Handy–Bessis bounds for the potential −1/r + 0.5r⁴ (three dimensions, ℓ = 0)

A particle in three dimensions has H = ½p² + V(r), with V = −1/r + 0.5r⁴ and ħ = m = 1. Its angular momentum is ℓ = 0. Bound the lowest level of this sector, E₀.

Bounds, including derived ones, are rounded outwards (lower ones down, upper ones up). Widths come from the printed numbers.

The reduced radial function u obeys −0.5u″ + Uu = Eu, with U = V, and vanishes at the origin like r. The lowest state has no node, so μₜ = ∫rᵗ Gu dr, with G = r, are the moments of a positive measure. For a test function Gh, (H − E)Gh = GR with
  R = −0.5h″ − r⁻¹h′ + (0.5r⁴ − r⁻¹ − E)h.
At E = E₀, ∫GRu dr = 0. Taking h = rᵗ gives
  0.5μₜ₊₄ − Eμₜ − μₜ₋₁ − 0.5t(t + 1)μₜ₋₂ = 0
With μ₀ = 1, in terms of E, μ₁, μ₋₁, μ₂ and μ₃,
  μ₄ = 2E + 2μ₋₁
  μ₅ = 2 + 2Eμ₁ + 2μ₋₁
  μ₆ = 6 + 2μ₁ + 2Eμ₂
  μ₇ = 12μ₁ + 2μ₂ + 2Eμ₃

Their Hankel matrix must be positive, also when weighted by r⁻¹. For instance,
  μ₂μ₄ − μ₃² = 2Eμ₂ + 2μ₂μ₋₁ − μ₃² ≥ 0
  μ₃μ₅ − μ₄² = −4E² + 2μ₃ − 8Eμ₋₁ + 2Eμ₁μ₃ + 2μ₃μ₋₁ − 4μ₋₁² ≥ 0
Where that fails, some h has R > 0, which the integral above forbids at E₀. At E = 0.1,
  h = r² − 3.7r + 3.67
  h′ = 2r − 3.7
  h″ = 2
  R = 0.5r⁶ − 1.85r⁵ + 1.835r⁴ − 0.1r² − 0.63r + 0.333 + 0.03r⁻¹
R is positive for r > 0, with minimum 0.074 at r ≈ 0.718. As h > 0 too, the local energy E + R/h exceeds E, and E₀ > 0.1 (Barta).
At E = 0.4,
  h = r⁴ − 4r³ − 2r² + 25.3r − 26.68
  h′ = 4r³ − 12r² − 4r + 25.3
  h″ = 12r² − 24r − 4
  R = 0.5r⁸ − 2r⁷ − r⁶ + 12.65r⁵ − 13.74r⁴ + 0.6r³ − 5.2r² + 15.88r − 8.628 + 1.38r⁻¹
R is positive for r > 0, with minimum 0.032 at r ≈ 1.33. Here h changes sign at r ≈ 2.07. Kept only where h < 0, so that hR < 0, the test function is a trial state of energy below E, so E₀ < 0.4.
The table has the best bounds found as more moments are used, each with an exactly checked h. Diagonalization guides the search for E. The interval's width is relative to the first excitation energy in this sector, E₁ − E₀ ≈ 4.01.

moments up to | matrix size | E₀ | width | seconds
r⁴ | 3 | none | — | 0.02
r⁶ | 4 | ≥ 0.17 | — | 0.04
r⁸ | 5 | [0.17, 0.39] | 0.055 | 0.04
r¹⁰ | 6 | [0.317, 0.381] | 0.016 | 0.05
r¹² | 7 | [0.319, 0.3326] | 0.0034 | 0.05
r¹⁴ | 8 | [0.32979, 0.3325] | 6.8×10⁻⁴ | 0.05
r¹⁶ | 9 | [0.32979, 0.33027] | 1.2×10⁻⁴ | 0.07
r²⁰ | 11 | [0.330178, 0.3301947] | 4.2×10⁻⁶ | 0.1
r²⁴ | 13 | [0.33019159, 0.33019209] | 1.2×10⁻⁷ | 0.2

With moments up to r⁸: without the matrix weighted by r⁻¹, only E₀ ≥ 0.17 is found. Any positive factor may multiply both the measure and the test function, which changes the recursion. With moments up to r⁸, and factors scaled to the diagonalized state's size:

factor | E₀ | width
exp(−0.8r) | [0.24, 0.55] | 0.077
exp(−2r) | [0.19, 0.51] | 0.080
exp(−5r) | [0.21, 1.3] | 0.27
exp(−0.5r²) | [0.308, 0.47] | 0.040
exp(−r²) | [0.282, 0.357] | 0.019
exp(−3r²) | [−97.5, 1.5] | 25

With the factor exp(−r²),
  R = −0.5h″ + (2r − r⁻¹)h′ + (0.5r⁴ − 2r² + 3 − r⁻¹ − E)h
  0.5μₜ₊₄ − 2μₜ₊₂ + [(2t + 3) − E]μₜ − μₜ₋₁ − 0.5t(t + 1)μₜ₋₂ = 0
At E = 0.26,
  h = r⁴ − 6r³ + 13r² − 12.3r + 12
  h′ = 4r³ − 18r² + 26r − 12.3
  h″ = 12r² − 36r + 26
  R = 0.5r⁸ − 3r⁷ + 4.5r⁶ + 5.85r⁵ − 9.26r⁴ − 28.84r³ + 59.62r² − 35.302r + 6.18 + 0.3r⁻¹
R is positive for r > 0, with minimum 0.071 at r ≈ 0.529. Also h > 0, so E₀ > 0.26.
At E = 0.37,
  h = r⁴ + 400r³ − 1300r² + 1470r − 1800
  h′ = 4r³ + 1200r² − 2600r + 1470
  h″ = 12r² + 2400r − 2600
  R = 0.5r⁸ + 200r⁷ − 652r⁶ − 65r⁵ + 1710.63r⁴ + 511r³ − 5429r² + 5706.1r − 2304 + 330r⁻¹
R is positive for r > 0, with minimum 6.2 at r ≈ 0.930. Here h changes sign at r ≈ 2.48, so E₀ < 0.37.

moments up to | E₀ with this factor | width | seconds
r⁴ | none | — | 0.01
r⁶ | [−0.4, 0.9] | 0.32 | 0.02
r⁸ | [0.282, 0.357] | 0.019 | 0.03
r¹⁰ | [0.3291, 0.341] | 0.0030 | 0.05
r¹² | [0.32977, 0.3310] | 3.1×10⁻⁴ | 0.06
r¹⁴ | [0.33013, 0.330204] | 1.8×10⁻⁵ | 0.07
r¹⁶ | [0.3301912, 0.330204] | 3.2×10⁻⁶ | 0.09
r²⁰ | [0.33019191, 0.33019204] | 3.2×10⁻⁸ | 0.1

Perturbation theory about the Coulomb potential −2/r, whose lowest state is r exp(−2r), multiplies that state by 1 + h₁ + h₂ + …, with
  h₁ = (320r − 75r² − 50r³ − 30r⁴ − 16r⁵)/320
  h₂ = (21287925r² + 6972750r³ + 4887450r⁴ + 2929680r⁵ + 1537920r⁶ + 993600r⁷ + 338400r⁸ + 94720r⁹ + 18432r¹⁰)/14745600
Its partial sums, of the terms as rounded, compare with the best bounds on E₀ as follows.

order | energy term | sum | (sum − nearer bound)/(E₁ − E₀)
0 and 1 | 45/64 ≈ 0.703 | 0.703 | 0.093
2 | ≈ −3.331 | −2.628 | −0.74
3 | ≈ 130.502 | 127.874 | 32

Let E* be the lowest level for ℓ = 1. With test functions r² exp(−r²) h,
  R = −0.5h″ + (2r − 2r⁻¹)h′ + (0.5r⁴ − 2r² + 5 − r⁻¹ − E)h
  0.5μₜ₊₄ − 2μₜ₊₂ + [(2t + 5) − E]μₜ − μₜ₋₁ − 0.5t(t + 3)μₜ₋₂ = 0
  μ₄ = −10 + 2E + 2μ₋₁ + 4μ₂
  μ₅ = 2 − 14μ₁ + 2Eμ₁ + 4μ₋₁ + 4μ₃
  μ₆ = −30 + 8E + 2μ₁ + 8μ₋₁ − 2μ₂ + 2Eμ₂
At E = 2.44,
  h = r⁴ − 7r³ + 15r² − 12r + 17
  h′ = 4r³ − 21r² + 30r − 12
  h″ = 12r² − 42r + 30
  R = 0.5r⁸ − 3.5r⁷ + 5.5r⁶ + 8r⁵ − 10.94r⁴ − 36.92r³ + 57.4r² − 6.72r − 19.48 + 7r⁻¹
R is positive for r > 0, with minimum 0.15 at r ≈ 1.35. Also h > 0, so E* > 2.44.
At E = 2.534,
  h = r⁴ + 4r³ − 17r² + 16.4r − 35
  h′ = 4r³ + 12r² − 34r + 16.4
  h″ = 12r² + 24r − 34
  R = 0.5r⁸ + 2r⁷ − 10.5r⁶ + 0.2r⁵ + 26.966r⁴ + 0.064r³ − 57.922r² + 54.2424r − 17.71 + 2.2r⁻¹
R is positive for r > 0, with minimum 0.038 at r ≈ 0.981. Here h changes sign at r ≈ 2.48, so E* < 2.534.
Moments up to r²⁰ put E* in [2.51569368, 2.51569401], and E* − E₀ in [2.18550164, 2.18550210].